A lower bound from overlapping impurity models for an 11-site piece of the triangular lattice in the Hubbard model

The sites, with one orbital each, lie on a triangular grid:

           1
 2   3   4   5
       6       7   8
     9  10      11

The 14 nearest-neighbour bonds are 2–3–4–5, 7–8, 9–10, 1–4, 1–5, 3–6, 4–6, 5–7, 6–9, 6–10, 7–11 and 8–11. The Hamiltonian is H = −t Σ hᵢⱼ + U Σ nᵢ↑nᵢ↓, where hᵢⱼ = Σσ (c†ᵢσ cⱼσ + h.c.) hops along a bond. Here t = 1 and U = 2, so energies are in units of t.

We bound E₀, the lowest energy of this finite lattice model with nine electrons, by writing H as small impurity models plus free electrons.

Bounds are rounded outwards (lower ones down, upper ones up). Gaps and their percentages come from the printed numbers.

The one-electron levels are −2.916, −2.214, −1.627, −1, 0.148, 0.539, 1 (twice), 1.522, 1.675 and 1.873, so nine free electrons leave an open shell, with one in the orbital at 0.148. The best determinant found gives −11.804 and a Lanczos vector of spin 1/2 over 152,460 determinants gives E₀ ≤ −12.337. The difference, 0.533, serves as the correlation energy.

Let P be the spin-summed density matrix of free electrons at a temperature τ. For τ = 0.3, the best of seven tried for single sites, the chemical potential is −0.04 and the occupations, each rounded from its full value, are over 1.99 (×2), 1.99, 1.92, 0.70, 0.25, 0.06 (×2), 0.01 (×2) and under 0.01. In P, site i is tied to just one other orbital, its bath fᵢ ∝ Σ Pᵢⱼcⱼ over j ≠ i. Since 2n↑n↓ = (n − 1)² + (n − 1), we take from H, for each site, the two-orbital piece (nᵢ − 1)² − vΣσ(c†ᵢσfᵢσ + h.c.) + a(nᵢ − 1) + b(Σσ f†ᵢσfᵢσ − 1), with fᵢ normalized. What remains has no interaction, and the lowest energies of all the parts add up to a lower bound, although the fᵢ overlap. A piece's lowest energy is taken over all electron numbers. Below, fᵢ is row i of 100P, rounded and without its smallest entries, for the first of the equivalent sites; v, a and b are tuned; and the slack is the piece's mean in the symmetry-averaged trial state less its bound.

sites | fᵢ ∝ | v | a | b | energy ≥ | slack
1 | 64c₅ + 52c₄ − 14c₂ − 12c₈ − 12c₁₁ − 10c₃ − 5c₆ − 5c₉ − 5c₁₀ + 3c₇ | 0.34 | 0.33 | −0.24 | −0.3971 | 0.060
2 | 69c₃ − 14c₁ − 13c₉ − 13c₁₀ − 10c₅ | 0.27 | 0.03 | −0.19 | −0.2471 | 0.101
3 | 69c₂ + 45c₄ + 43c₆ − 12c₅ − 12c₉ − 12c₁₀ − 10c₁ − 6c₇ + 4c₈ + 4c₁₁ | 0.64 | 0.71 | 0.45 | −0.8857 | 0.063
4 | 52c₁ + 45c₃ + 45c₅ + 38c₆ − 7c₈ − 7c₉ − 7c₁₀ − 7c₁₁ | 0.47 | 0.15 | −0.41 | −0.6197 | 0.100
5 | 64c₁ + 45c₄ + 40c₇ − 12c₃ − 10c₂ − 7c₆ − 3c₉ − 3c₁₀ | 0.44 | 0.05 | −0.42 | −0.5502 | 0.071
6 | 51c₉ + 51c₁₀ + 43c₃ + 38c₄ − 7c₅ − 5c₁ − 5c₇ + 3c₈ + 3c₁₁ | 0.55 | 0.17 | −0.38 | −0.7613 | 0.091
7 | 57c₈ + 57c₁₁ + 40c₅ − 6c₃ − 5c₆ + 3c₁ + 3c₉ + 3c₁₀ | 0.49 | 0.09 | −0.53 | −0.6681 | 0.080
8, 11 | 67c₁₁ + 57c₇ − 12c₁ − 7c₄ + 4c₃ + 3c₆ | 0.48 | 0.44 | −0.24 | −0.6646 | 0.046
9, 10 | 72c₁₀ + 51c₆ − 13c₂ − 12c₃ − 7c₄ − 5c₁ − 3c₅ + 3c₇ | 0.55 | 0.39 | −0.19 | −0.7674 | 0.049

The 11 pieces add up to at least −6.9932. H's one-body matrix less theirs has eigenvalues e = −1.550, −0.536, −0.145, −0.139, −0.138, −0.133 (twice), −0.026, 0.150, 0.817 and 1.223, and the remainder is Σ e(n − 1) over those orbitals, plus (U/2)(9 − 11) = −2. With 9 electrons Σ e(n − 1) is at least −4.268, so E₀ ≥ −2 − 4.268 − 6.9932 = −13.2612. The 11 pieces' slacks add up to 0.756, which is 82% of the 0.9242 between this and the upper bound.

With P unrounded, τ sets how far the baths reach. A piece can also be a bond with its baths (orthogonalized to it and each other), any one-body terms and tuned shares of U. Each bound is found and verified in about 0.2 s for sites and 1.1 s for bonds, and gaps are shares of the correlation energy.

τ | neighbours' share of Σ Pᵢⱼ², i ≠ j | E₀ ≥ from 11 sites | gap | E₀ ≥ from 14 bonds | gap
0.1 | 94% | −13.400 | 199% | −12.659 | 60%
0.2 | 95% | −13.278 | 177% | −12.641 | 57%
0.3 | 96% | −13.235 | 168% | −12.620 | 53%
0.5 | 97% | −13.276 | 176% | −12.594 | 48%
0.7 | 99% | −13.326 | 186% | −12.586 | 47%
1 | 99.5% | −13.371 | 194% | −12.593 | 48%
2 | 99.9% | −13.486 | 216% | −12.628 | 55%

Without baths, the bounds and gaps are −15.357 (567%) for sites, −14.213 (352%) for bonds, −13.390 (198%) for triples and −12.833 (93%) for connected sets of four. At best, −12.586 ≤ E₀ ≤ −12.337. At other U, the best of those temperatures give:

U | best determinant | E₀ ≤ | τ | E₀ ≥ from sites | gap | τ | E₀ ≥ from bonds | gap
0.5 | −14.4576 | −14.4929 | 0.3 | −14.7314 | 676% | 0.1 | −14.5406 | 135%
1 | −13.558 | −13.698 | 0.3 | −14.132 | 310% | 0.5 | −13.808 | 79%
4 | −8.756 | −10.392 | 0.5 | −12.167 | 108% | 1 | −10.941 | 34%
8 | −5.983 | −8.371 | 2 | −11.022 | 111% | 2 | −9.354 | 41%